Magnetization curves of an Ising model on the Lieb lattice, with J₁, J₂ and J₃

The infinite Lieb lattice consists of the integer points (x, y) with no odd coordinate (type A) or one (type B), with metric R² = x² + y². Each site has a spin σ = ±1, and H = Σ J σᵢσⱼ, counting each pair once, with couplings labelled by symmetry class.

class | R² | example | pairs per site
1 | 1 | (0,0) to (1,0), A–B | 4/3
2 | 2 | (1,0) to (0,1), B–B | 4/3
3 | 4 | (0,0) to (2,0), A–A | 2/3

Bound the least energy per site E₀ at each magnetization M from 0 to 1, for (J₁, J₂, J₃) = (5, −2, 3), (10, 7, −4), (5, 1, −2), (2, 1, 1) and (3, 2, 1).

With spatial averages M = ⟨σ⟩ and C = ⟨σᵢσⱼ⟩, the energy per site is E = (4/3)J₁C₁ + (4/3)J₂C₂ + (2/3)J₃C₃. An inequality that holds in every state of a small cluster can be averaged over all the cluster's symmetry images. That makes it a linear constraint on these moments in any configuration, periodic or not. Below, a, b, c, … are the values on a cluster's sites, in order, and brackets give the classes of their pairs. Coexisting domains of two structures attain the chord between their points (M, E). Kanamori's method proves a chord to be E₀ by writing E minus the chord as a sum of nonnegative terms. Overall M = (M_A + 2M_B)/3.

For (5, −2, 3), E = (20/3)C₁ − (8/3)C₂ + 2C₃. A search of periodic cells suggests these structures, with moments (M_A, M_B, C₁, C₂, C₃):
I: σ = +1 on type A and σ = −1 on type B; (1, −1, −1, 1, 1); M = −1/3, E = −22/3
II: σ = −1 on type A and σ = +1 on type B; (−1, 1, −1, 1, 1); M = 1/3, E = −22/3
III: σ = −1 only where x + y ≡ 0 mod 4 (6-site √2×√2 cell); (0, 1, 0, 1, −1); M = 2/3, E = −14/3
IV: σ = +1 everywhere; (1, 1, 1, 1, 1); M = 1, E = 6

On the straight row a (0,0), b (1,0), c (2,0) [types ABA; ab, bc in class 1; ac in 3], ⟨(a+b+c)²⟩ = 3 + 4C₁ + 2C₃ ≥ 1, as the sum is odd, so L₁ = 1 + 2C₁ + C₃ ≥ 0.
Chord I–II is exact, as E + 22/3 = 2L₁ + (8/3)(1 + C₁) + (8/3)(1 − C₂) ≥ 0.
On (0,0), (1,0) [types AB; in class 1], L₂ = ⟨(1−a)(1−b)⟩ = 1 − M_A − M_B + C₁ ≥ 0.
Chord II–III is exact, as E − (8M − 10) = 2L₁ + (8/3)L₂ + (8/3)(1 − M_B) + (8/3)(1 − C₂) ≥ 0.
On (0,0), (2,0) [types AA; in class 3], L₃ = ⟨(1−a)(1−b)⟩ = 1 − 2M_A + C₃ ≥ 0.
Chord III–IV is exact, as E − (32M − 26) = (20/3)L₂ + 2L₃ + (44/3)(1 − M_B) + (8/3)(1 − C₂) ≥ 0.

So in a field, with energy E − hM, M = 1/3 for 0 < h < 8, M = 2/3 for 8 < h < 32 and M = 1 for h > 32. A linear program at fixed M also bounds E₀, starting from the range that the one-site moments leave each term alone (Fréchet's inequalities). The table gives its bound at the M of II and III as larger clusters are admitted, and the worst gap there, relative to the 8 by which II beats a random arrangement with the same M, which has E = 2/3.

M | 1/3 | 2/3 | gap
each term alone (Fréchet) | −8 | −14/3 | 8.3%
plus L on ≤ 3 sites | −22/3 | −14/3 | 0

For (10, 7, −4), E = (40/3)C₁ + (28/3)C₂ − (8/3)C₃. The candidates are:
V: σ = +1 only where y ≡ 1 mod 2 (3-site cell); (−1, 0, 0, −1, 1); M = −1/3, E = −12
VI: σ = −1 only where y ≡ 1 mod 2 (3-site cell); (1, 0, 0, −1, 1); M = 1/3, E = −12
IV: M = 1, E = 20

On the right triangle a (0,0), b (1,0), c (0,1) [types ABB; ab, ac in 1; bc in 2], (a+b+c)² ≥ 1 gives L₄ = 1 + 2C₁ + C₂ ≥ 0.
Chord V–VI is exact, as E + 12 = (20/3)L₄ + (8/3)(1 + C₂) + (8/3)(1 − C₃) ≥ 0.
On (1,0), (0,1) [types BB; in class 2], L₅ = ⟨(1−a)(1−b)⟩ = 1 − 2M_B + C₂ ≥ 0.
Chord VI–IV is exact, as E − (48M − 28) = (40/3)L₂ + (28/3)L₅ + (8/3)(1 − M_A) + (8/3)(1 − C₃) ≥ 0.
So M = 1/3 for 0 < h < 48 and M = 1 for h > 48.

For (5, 1, −2), E = (20/3)C₁ + (4/3)C₂ − (4/3)C₃. The candidates are:
I: M = −1/3, E = −20/3
II: M = 1/3, E = −20/3
IV: M = 1, E = 20/3

Chord I–II is exact, as E + 20/3 = (4/3)L₄ + 4(1 + C₁) + (4/3)(1 − C₃) ≥ 0.
Chord II–IV is exact, as E − (20M − 40/3) = (20/3)L₂ + (4/3)L₅ + 4(1 − M_B) + (4/3)(1 − C₃) ≥ 0.
So M = 1/3 for 0 < h < 20 and M = 1 for h > 20.

For (2, 1, 1), E = (8/3)C₁ + (4/3)C₂ + (2/3)C₃. The candidates are:
VII: σ = −1 only at (0,0), (0,1), (0,3), with periods (2,2), (2,−2) (6-site √2×√2 cell); (0, 0, 0, −1, −1); M = 0, E = −2
VIII: σ = −1 only where 2x + y ≡ 0 mod 4 (6-site cell); (0, 1/2, −1/2, 0, 0); M = 1/3, E = −4/3
III: M = 2/3, E = 2/3
IV: M = 1, E = 14/3

On a (0,0), b (1,0), c (2,0), d (0,1), e (0,2), f (2,2) [types ABABAA], add these lines, whose means follow the arrows:
  −2(c + e) − 4a → −8M_A
  −4(b + d) → −8M_B
  4(ab + ad) + 2(bc + de) → 12C₁
  4bd → 4C₂
  2(ac + ae) + cf + ef → 6C₃
  be + cd − (bf + df) → 0, in a further class 4, with R² = 5
Over 2⁶ states the least sum is −10, so L₆ = 5 − 4M_A − 4M_B + 6C₁ + 2C₂ + 3C₃ ≥ 0.
Chord VII–VIII is exact, as E − (2M − 2) = (1/6)L₁ + (2/3)L₄ + (1/3)L₅ + (1/6)L₆ ≥ 0.
Chord VIII–III is exact, as E − (6M − 10/3) = (1/6)L₁ + (4/3)L₂ + L₅ + (1/6)L₆ ≥ 0.
Chord III–IV is exact, as E − (12M − 22/3) = (8/3)L₂ + (2/3)L₃ + (4/3)L₅ + (8/3)(1 − M_B) ≥ 0.
So M = 0 for 0 < h < 2, M = 1/3 for 2 < h < 6, M = 2/3 for 6 < h < 12 and M = 1 for h > 12. At M = 0 the linear program's bound, with Fréchet's inequalities always kept, drops from −2 to −10/3 without L₄. No other single L matters there.

For (3, 2, 1), E = 4C₁ + (8/3)C₂ + (2/3)C₃. The candidates are:
VII: M = 0, E = −10/3
VI: M = 1/3, E = −2
III: M = 2/3, E = 2
IV: M = 1, E = 22/3

On a (0,0), b (1,0), c (2,0), d (0,1), e (2,1), f (1,2) [types ABABBB], add:
  −6(a + c) → −12M_A
  f − 3(d + e) − 7b → −12M_B
  6(ab + bc) + 2(ad + ce) → 16C₁
  3(bd + be) + df + ef → 8C₂
  6ac → 6C₃
  de − bf → 0, in a further class 3″, with R² = 4
  2(ae + cd) − 2(af + cf) → 0, in class 4
Over 2⁶ states the least sum is −14, so L₇ = 7 − 6M_A − 6M_B + 8C₁ + 4C₂ + 3C₃ ≥ 0.
Chord VII–VI is exact, as E − (4M − 10/3) = (10/9)L₄ + (2/3)L₅ + (2/9)L₇ ≥ 0.
On a (0,0), b (1,0), c (2,0), d (0,1), e (2,1), f (0,2) [types ABABBA], add:
  −f − 2(a + c) → −5M_A
  −e − 2(b + d) → −5M_B
  ab + ad + bc + ce + df → 5C₁
  bd + be → 2C₂
  ac + af → 2C₃
  cd − ef → 0, in class 4
Over 2⁶ states the least sum is −5, so L₈ = 5 − 5M_A − 5M_B + 5C₁ + 2C₂ + 2C₃ ≥ 0.
Chord VI–III is exact, as E − (12M − 6) = (7/3)L₂ + 2L₅ + (1/3)L₈ ≥ 0.
Chord III–IV is exact, as E − (16M − 26/3) = 4L₂ + (2/3)L₃ + (8/3)L₅ + (4/3)(1 − M_B) ≥ 0.
So M = 0 for 0 < h < 4, M = 1/3 for 4 < h < 12, M = 2/3 for 12 < h < 16 and M = 1 for h > 16. At M = 0 the linear program's bound drops from −10/3 to −170/33 without L₄. No other single L matters there.

The searches whose results were kept took 0.2 s, with candidate clusters and inequalities already listed.